A waveguide of width 2 with three bulges

x | 0 | 4 | 8 | 12 | 15 | 18 | 21 | 27 | 30
ceiling | 2 | 5 | 3 | 0 | 1 | −4 | −3 | −2 | −6
floor | 0 | 1 | −1 | −2 | −3 | −5 | −7 | −6 | −8

Two hard walls run straight between these heights, and level beyond them. Bound the eigenvalues λₙ of −∇² below the continuum.

Bounds are rounded outwards (lower ones down, upper ones up), and all levels with the potential V are rounded down. Gaps and percentages come from the printed numbers, and those over 300% keep two significant digits.

The continuum's edge is π²/4 = 2.467401. A cross-section of width w costs at least V = π²/w², so the lowest level of −f″ + Vf is a lower bound. Trial states f(x) times the local transverse ground state instead see W = V + (π²(a² + ab + b²)/3 + (a − b)²/4)/w², where a and b are the floor's and ceiling's slopes. So every level of −f″ + Wf is an upper bound (Born–Huang).

x | w | a, b | Ww²
0 to 4 | 2 to 4 | 1/4, 3/4 | 61π²/48 + 1/16 = 12.61
4 to 8 | 4 | −1/2, −1/2 | 5π²/4 = 12.34
8 to 12 | 4 to 2 | −1/4, −3/4 | 61π²/48 + 1/16 = 12.61
12 to 15 | 2 to 4 | −1/3, 1/3 | 28π²/27 + 1/9 = 10.35
15 to 18 | 4 to 1 | −2/3, −5/3 | 22π²/9 + 1/4 = 24.38
18 to 21 | 1 to 4 | −2/3, 1/3 | 10π²/9 + 1/4 = 11.22
21 to 27 | 4 | 1/6, 1/6 | 37π²/36 = 10.14
27 to 30 | 4 to 2 | −2/3, −4/3 | 55π²/27 + 1/9 = 20.22

At the energy edge − κ², the solution that decays on the left starts with f′/f = κ. By Sturm, a level lies lower exactly if f has a node or ends with f′/f < −κ. In unit steps, integrate with each step's least V at κ = 1.4, and with its largest W at κ = 1.2. The integration carries unrounded values.

to x | w there | least V | f′/f | largest W | f′/f
1 | 5/2 | 1.579 | 1.075 | 3.151 | 1.442
2 | 3 | 1.097 | 0.825 | 2.017 | 1.046
3 | 7/2 | 0.806 | 0.626 | 1.401 | 0.713
4 | 4 | 0.617 | 0.456 | 1.029 | 0.417
5 | 4 | 0.617 | 0.390 | 0.771 | 0.094
6 | 4 | 0.617 | 0.360 | 0.771 | −0.170
7 | 4 | 0.617 | 0.346 | 0.771 | −0.553
8 | 4 | 0.617 | 0.338 | 0.771 | −2.114
9 | 7/2 | 0.617 | 0.335 | 1.029 | node
10 | 3 | 0.806 | 0.465 | 1.401 | –
11 | 5/2 | 1.097 | 0.690 | 2.017 | –
12 | 2 | 1.579 | 0.984 | 3.151 | –
13 | 8/3 | 1.388 | 0.945 | 2.587 | –
14 | 10/3 | 0.888 | 0.697 | 1.455 | –
15 | 4 | 0.617 | 0.480 | 0.931 | –
16 | 3 | 0.617 | 0.400 | 2.708 | –
17 | 2 | 1.097 | 0.670 | 6.094 | –
18 | 1 | 2.467 | 1.341 | 24.376 | –
19 | 2 | 2.467 | 1.396 | 11.216 | –
20 | 3 | 1.097 | 0.870 | 2.804 | –
21 | 4 | 0.617 | 0.530 | 1.246 | –
22 | 4 | 0.617 | 0.421 | 0.634 | –
23 | 4 | 0.617 | 0.374 | 0.634 | –
24 | 4 | 0.617 | 0.353 | 0.634 | –
25 | 4 | 0.617 | 0.342 | 0.634 | –
26 | 4 | 0.617 | 0.336 | 0.634 | –
27 | 4 | 0.617 | 0.334 | 0.634 | –
28 | 10/3 | 0.617 | 0.332 | 1.819 | –
29 | 8/3 | 0.888 | 0.518 | 2.843 | –
30 | 2 | 1.388 | 0.859 | 5.054 | –

The first ends above −1.4 with no node, so no level is below 0.5074. The second has a node, so λ₁ ≤ 1.028. These and finer steps give these levels, where with V only the first is a bound:

step | levels with V | with W
1 | 0.7009, 0.7201, 0.9451, 0.9835, 1.021, 1.325, 1.383, 1.701, 1.794, 1.940, 2.260, 2.327 | 0.7869, 0.9507, 1.230, 1.407, 1.890, 1.906, 1.954, 2.466474
1/4 | 0.7141, 0.7385, 0.9939, 1.059, 1.140, 1.418, 1.479, 1.880, 1.930, 2.128, 2.4322, 2.4467 | 0.7703, 0.9224, 1.164, 1.316, 1.597, 1.761, 1.811, 2.297, 2.46616
1/32 | 0.7185, 0.7445, 1.009, 1.078, 1.188, 1.449, 1.509, 1.928, 1.973, 2.198, 2.46576 | 0.7663, 0.9152, 1.148, 1.293, 1.531, 1.726, 1.775, 2.249, 2.4084

Cutting off a lead 1.5 widths down with a Robin wall of coefficient κ leaves a tail that costs at least its threshold minus κ². So λₙ is at least the smaller of that and the cut region's n-th level, which finite elements bound by Lehmann–Goerisch. The same functions, with tails that decay at the rate κ, give upper bounds. Binding is the edge minus the upper bound.

n | κ | lower | upper | binding/edge | gap/binding
1 | 1.308 | 0.755238 | 0.755239 | 69.4% | 5.8×10⁻⁵%
2 | 1.258 | 0.882592 | 0.882594 | 64.2% | 0.00013%
3 | 1.165 | 1.10893 | 1.10894 | 55.1% | 0.00074%
4 | 1.12 | 1.21213 | 1.21214 | 50.9% | 0.00080%
5 | 1.003 | 1.45919 | 1.45921 | 40.9% | 0.0020%
6 | 0.9011 | 1.65508 | 1.65509 | 32.9% | 0.0012%
7 | 0.9002 | 1.65677 | 1.65678 | 32.9% | 0.0012%
8 | 0.6364 | 2.06225 | 2.06227 | 16.4% | 0.0049%
9 | 0.4376 | 2.27581 | 2.27583 | 7.76% | 0.010%
10 | 0.2218 | 2.41813 | 2.41816 | 2.00% | 0.061%

Neumann cuts at x = 0 and 30 leave level 11 at or above 2.666, so exactly ten levels lie below the edge. Of the binding energies of the first ten, in steps of 1/32, V gives 102%, 109%, 107%, 111%, 127%, 125%, 118%, 133%, 258% and 550%, and W gives 99%, 98%, 97%, 94%, 93%, 91%, 85%, 54%, 31% and nothing. The stepped V also has one spurious level.